Sums of squares for a spin-½ chain with XXZ, ZXX and Z terms

Each site n ∈ ℤ has a spin ½, with Pauli matrices Xₙ, Yₙ, Zₙ, and

H = Σₙ [−XₙXₙ₊₁Zₙ₊₂ − ZₙXₙ₊₁Xₙ₊₂ + Zₙ].

Bound the ground-state energy per site, e, by writing H as a constant plus squares.

Bounds are rounded outwards (lower ones down, upper ones up), but values after ≈ are rounded to the nearest. Gaps come from the printed numbers.

Term by term, e ≥ −3. Anticommuting terms do better, with a term shared among its translates where that helps: (−0.5X₁X₂Z₃ − 0.5X₂X₃Z₄ + Z₂)² = 1.5 and (−(1/3)Z₁X₂X₃ − (1/3)Z₂X₃X₄ − (1/3)Z₃X₄X₅)² = 1/3, so e ≥ −√1.5 − √(1/3) ≥ −1.803.

A square A†A has a nonnegative mean, and a Pauli string's lies in [−1, 1]. Write ≃ for equality once summed over translates.
A = 5 + 3Z₃ − 3Z₁X₂X₃ − 3Z₂X₃X₄ has A†A = 52 + 30Z₃ − 30Z₁X₂X₃ − 30Z₂X₃X₄ ≃ 52 + 30Z₁ − 60Z₁X₂X₃.
B = 5 + 3Z₂ − 3X₁X₂Z₃ − 3X₂X₃Z₄ has B†B = 52 + 30Z₂ − 30X₁X₂Z₃ − 30X₂X₃Z₄ ≃ 52 + 30Z₁ − 60X₁X₂Z₃.
The summand of H is then ≃ (1/60) A†A + (1/60) B†B − 26/15, so e ≥ −26/15 ≈ −1.7333.

A better choice:
C = 10 + 6Z₃ − 2X₁X₂Z₃ − 5X₂X₃Z₄ − 5X₃X₄Z₅ has C†C = 190 + 120Z₃ − 24X₁X₂ − 40X₁X₂Z₃ − 100X₂X₃Z₄ − 100X₃X₄Z₅ ≃ 190 + 120Z₁ − 24X₁X₂ − 240X₁X₂Z₃.
D = 9 + 5Z₃ + 2X₂X₃ − 3Z₁X₂X₃ − 4Z₂X₃X₄ − 2Z₃X₄X₅ has D†D = 139 − 12Z₁ + 90Z₃ + 36X₂X₃ − 20X₄X₅ − 54Z₁X₂X₃ − 72Z₂X₃X₄ − 36Z₃X₄X₅ ≃ 139 + 78Z₁ + 16X₁X₂ − 162Z₁X₂X₃.
The summand of H is then ≃ 0.00417 C†C + 0.0062 D†D − 1.6541 + 0.016 Z₁ + 0.00088 X₁X₂ + 0.0008 X₁X₂Z₃ + 0.0044 Z₁X₂X₃, so e ≥ −1.6541 − 0.016 − 0.00088 − 0.0008 − 0.0044 = −1.67618.

Matrix-product states of bond dimension χ give e ≤ −1.539 (χ = 2), −1.5909 (χ = 4) and −1.5920 (χ = 8 to 32). From its unrounded means, the best has ⟨C†C⟩ = 8.94 and ⟨D†D⟩ = 5.62. With their weights these contribute 0.0373 + 0.0348 = 0.0721 to its excess of about 0.0842 over −1.67618, and the leftover strings the rest. The best product state found has −1.4142, which puts the correlation energy at about 0.1778. Gaps to −1.5920 below are fractions of that.

A semidefinite program finds the best squares built from all strings, of limited length, in a window of sites, with leftover terms of H bounded by their size:

most factors | most sites spanned | window | strings | e ≥ | gap | time
1 | 1 | 4 | 13 | −3 | 792% | 0.02 s
1 | 1 | 12 | 37 | −3 | 792% | 0.02 s
2 | 2 | 4 | 40 | −1.733 | 79% | 0.03 s
2 | 2 | 10 | 112 | −1.689 | 55% | 0.1 s
2 | 3 | 6 | 100 | −1.635 | 24% | 0.1 s
3 | 3 | 4 | 112 | −1.733 | 79% | 0.08 s
3 | 3 | 6 | 208 | −1.5992 | 4.0% | 0.7 s
2 | 3 | 10 | 184 | −1.624 | 18% | 0.5 s
3 | 3 | 8 | 304 | −1.5950 | 1.7% | 4 s
3 | 4 | 6 | 397 | −1.5985 | 3.7% | 3 s

So −1.5950 ≤ e ≤ −1.5920. The lower bound comes from the row (3, 3, 8), by a separate certificate that is not printed.

uncertified mean | best row's optimum | trial state
XₙXₙ₊₁Zₙ₊₂ | 0.432 | 0.426
ZₙXₙ₊₁Xₙ₊₂ | 0.432 | 0.426
Zₙ | −0.731 | −0.741
XₙXₙ₊₁ | −0.413 | −0.416